Sums of squares for the gap of a 5-state chain with a matrix-product ground state

On an infinite chain with the states |0⟩, |1⟩, |2⟩, |3⟩, |4⟩, Ω has amplitudes ⋯A(s₁)A(s₂)⋯, where
A(0) = [[2,0,−1], [0,0,0], [1,0,0]]
A(1) = [[0,1,0], [2,0,−1], [0,1,0]]
A(2) = [[0,0,0], [0,0,1], [0,1,0]]
A(3) = [[0,0,0], [1,0,0], [0,−1,0]]
A(4) = [[2,0,0], [0,1,0], [1,0,0]]
In H = Σhᵢ, each h projects 2 adjacent sites on the kernel of their density matrix in Ω. Bound the bulk gap Δ.

All bounds are rounded outwards (lower ones down, upper ones up). The percentage width comes from the printed bounds, as does the percentage after “at least”, which is rounded down.

The entries of A(s₁)A(s₂) give the 2-site states that occur in Ω:
(1,1): 3|00⟩ + 3|04⟩ + 2|11⟩ + |13⟩ + 4|40⟩ + 4|44⟩
(1,2): |01⟩ − |02⟩ + |03⟩ + |14⟩ + 2|41⟩
(1,3): −2|00⟩ − |11⟩ + |12⟩ − 2|40⟩
(2,1): 3|10⟩ + 3|14⟩ + |20⟩ + |24⟩ + 2|30⟩ + 2|34⟩ + 2|41⟩ + |43⟩
(2,2): |11⟩ − |12⟩ + |13⟩ + |21⟩ + |22⟩ − |23⟩ + |31⟩ + |44⟩
(2,3): −2|10⟩ − |30⟩ − |41⟩ + |42⟩
(3,1): 2|00⟩ + 2|04⟩ + 2|11⟩ + |13⟩ + 2|21⟩ + |23⟩ − 2|31⟩ − |33⟩ + 2|40⟩ + 2|44⟩
(3,2): |01⟩ + |14⟩ + |24⟩ − |34⟩ + |41⟩
(3,3): −|00⟩ − |11⟩ + |12⟩ − |21⟩ + |22⟩ + |31⟩ − |32⟩ − |40⟩
They span 9 of 25 dimensions. Products of length 2 span all 3×3 matrices and 3 sites have exactly 9 zero-energy states. So on any longer stretch those differ only by their end indices, and Ω is the infinite chain's only one. The range of h, split into the parts P that it does not mix, is the orthogonal complement, spanned by these vectors:
P₁: |04⟩ + |13⟩ + |33⟩ − |44⟩; |22⟩ + |23⟩ + |32⟩ + |33⟩; |23⟩ + |31⟩ + |32⟩ − |33⟩; |00⟩ + |04⟩ − |11⟩ − |12⟩ − |40⟩; |00⟩ + |11⟩ + |12⟩ − |13⟩ − |23⟩ − |40⟩; |00⟩ + |13⟩ − |21⟩ − |23⟩ − |31⟩ − |40⟩; |00⟩ + |13⟩ − |22⟩ + |23⟩ + |31⟩ − |40⟩; |00⟩ − 2|11⟩ + |13⟩ + |21⟩ + |33⟩
P₂: |02⟩ + |03⟩; |20⟩ − |43⟩; |01⟩ + |02⟩ + |20⟩ − |24⟩; |01⟩ − |02⟩ + |30⟩ − |41⟩; |10⟩ − |20⟩ − |30⟩ + |42⟩; |20⟩ − |30⟩ − |42⟩ + |43⟩; |02⟩ − |14⟩ + |20⟩ + |41⟩ + |42⟩; |20⟩ − |24⟩ + |30⟩ − |34⟩ + |42⟩

The transfer map E(X) = ΣA(s)XA(s)ᵀ is [[8,−2,1,−2,1], [4,0,1,−1,0], [5,−2,1,−2,2], [4,−1,1,0,0], [2,0,3,0,0]] on X₁₁,X₁₃,X₂₂,X₃₁,X₃₃ and [[2,2,−1,0], [2,2,0,−1], [1,1,0,0], [1,1,0,0]] on X₁₂,X₂₁,X₂₃,X₃₂. From x²(x − 1)(x² − 4x + 2)(x⁴ − 8x³ + 6x² + 14x − 9) = 0 its top eigenvalue is λ = 6.855, with left eigenvector L = [[1,0,−0.2977], [0,0.1692,0], [−0.2977,0,0.1952]] and right R = [[1,0,0.5915], [0,0.6462,0], [0.5915,0,0.5746]]. The next in modulus is 3.41, so the correlation length is 1.43.

One site has density matrix [[0.263,0,0,0,0.335], [0,0.128,0.00616,0.0511,0], [0,0.00616,0.0375,−0.00438,0], [0,0.0511,−0.00438,0.0496,0], [0.335,0,0,0,0.523]], whose diagonal entries add up to 1 before rounding. A single mode Σₓe^(ikx)(Oₓ − ⟨O⟩)Ω is orthogonal to Ω, so Δ is at most its energy f/S, where f and S are the Fourier sums over all x of ⟨O₀†HOₓ⟩ and of the connected Cₓ = ⟨O₀†Oₓ⟩. Cₓ and S come from unrounded values. The 9 best distinct bounds from the |s⟩⟨t|, with k the best multiple of π/2 or π/3 for each O:
O | ⟨O⟩ | C₀, C₁, C₂ | f | k | S | Δ ≤
|0⟩⟨0| | 0.263 | 0.194, 0.000539, −0.00364 | 0.20518 − 0.039843 cos k | 0 | 0.18454 | 0.896
|0⟩⟨1| | 0 | 0.128, 0, 0.00845 | 0.1387 − 0.006298 cos k | 0 | 0.1680 | 0.789
|0⟩⟨4| | 0.335 | 0.410, 0.0361, 0.0107 | 0.4188 − 0.05832 cos k | 0 | 0.5085 | 0.709
|1⟩⟨0| | 0 | 0.263, 0, 0.00845 | 0.2106 − 0.09094 cos k | 0 | 0.3029 | 0.396
|1⟩⟨4| | 0 | 0.523, 0.0381, 0.0312 | 0.4362 − 0.1294 cos k | 0 | 0.7255 | 0.423
|4⟩⟨0| | 0.335 | 0.150, 0.0361, 0.0107 | 0.1554 + 0.02022 cos k | 0 | 0.2486 | 0.707
|4⟩⟨1| | 0 | 0.128, 0.0381, 0.0312 | 0.104 − 0.000541 cos k | 0 | 0.331 | 0.313
|4⟩⟨3| | 0 | 0.0496, 0.00828, 0.00709 | 0.0500 − 0.00251 cos k | 0 | 0.0961 | 0.495
|4⟩⟨4| | 0.523 | 0.249, 0.0238, 0.0110 | 0.283 − 0.00791 cos k | 0 | 0.330 | 0.834
Optimizing a plane wave of one tensor B that replaces the A's on 1, 2, 3 sites (36, 180, 900 parameters, 6 s) gives Δ ≤ 0.0888, 0.0827, 0.0823 at k = 0.

Lower bounds. Let εₘ be the least nonzero level of m consecutive terms with open ends. Terms more than 1 apart commute, so their products are ≥ 0, and ‖h‖ ≤ 1. Squaring the block and adding its translates, as Knabe did, then gives Δ ≥ (mεₘ − 1)/(m − 1), which no length below makes positive. More flexibly, a semidefinite program makes Σᵢⱼhᵢhⱼ/(m − |i − j|) − γΣhᵢ/m + Y⊗1 − 1⊗Y ≥ 0 on the block, where Y acts on the excited states of m − 1 terms, within each class of strings that they connect. Over all translates Y cancels and only distant products are missing, so H² ≥ γH and Δ ≥ γ.
m | largest matrix | εₘ ≥ | unknowns in Y | γ | seconds
2 | 63 | 0.1123 | 72 | fails (≈ −0.31) | 0.08
3 | 313 | 0.1086 | 3423 | 0.0710 | 16

What mattered at m = 3. Each version of that inequality is limited by a worst block state (uncertified), whose products at distance 0, 1, … add up to about the best γ, in units of its energy. With Y = 0 it has 13, 52, 35% of its energy on successive terms, whereas Y forces equal shares.
version | % of its energy in the leading parts of h | products by distance | γ
Y = 0 | P₂: 67, P₁: 33 | 1.000, −1.344, 0.036 | none
no products beyond distance 1 | P₂: 60, P₁: 40 | 1.000, −1.044 | none
full | P₂: 73, P₁: 27 | 1.0000, −0.9711, 0.0422 | 0.0710
The best trial state puts 24, 76% of its energy in P₁, P₂.

So 0.0710 ≤ Δ ≤ 0.0823, a width of 14% of the upper bound. The level ε₃ exceeds Δ by at least 31%. A ring of 6 sites has gap 0.0821 (uncertified).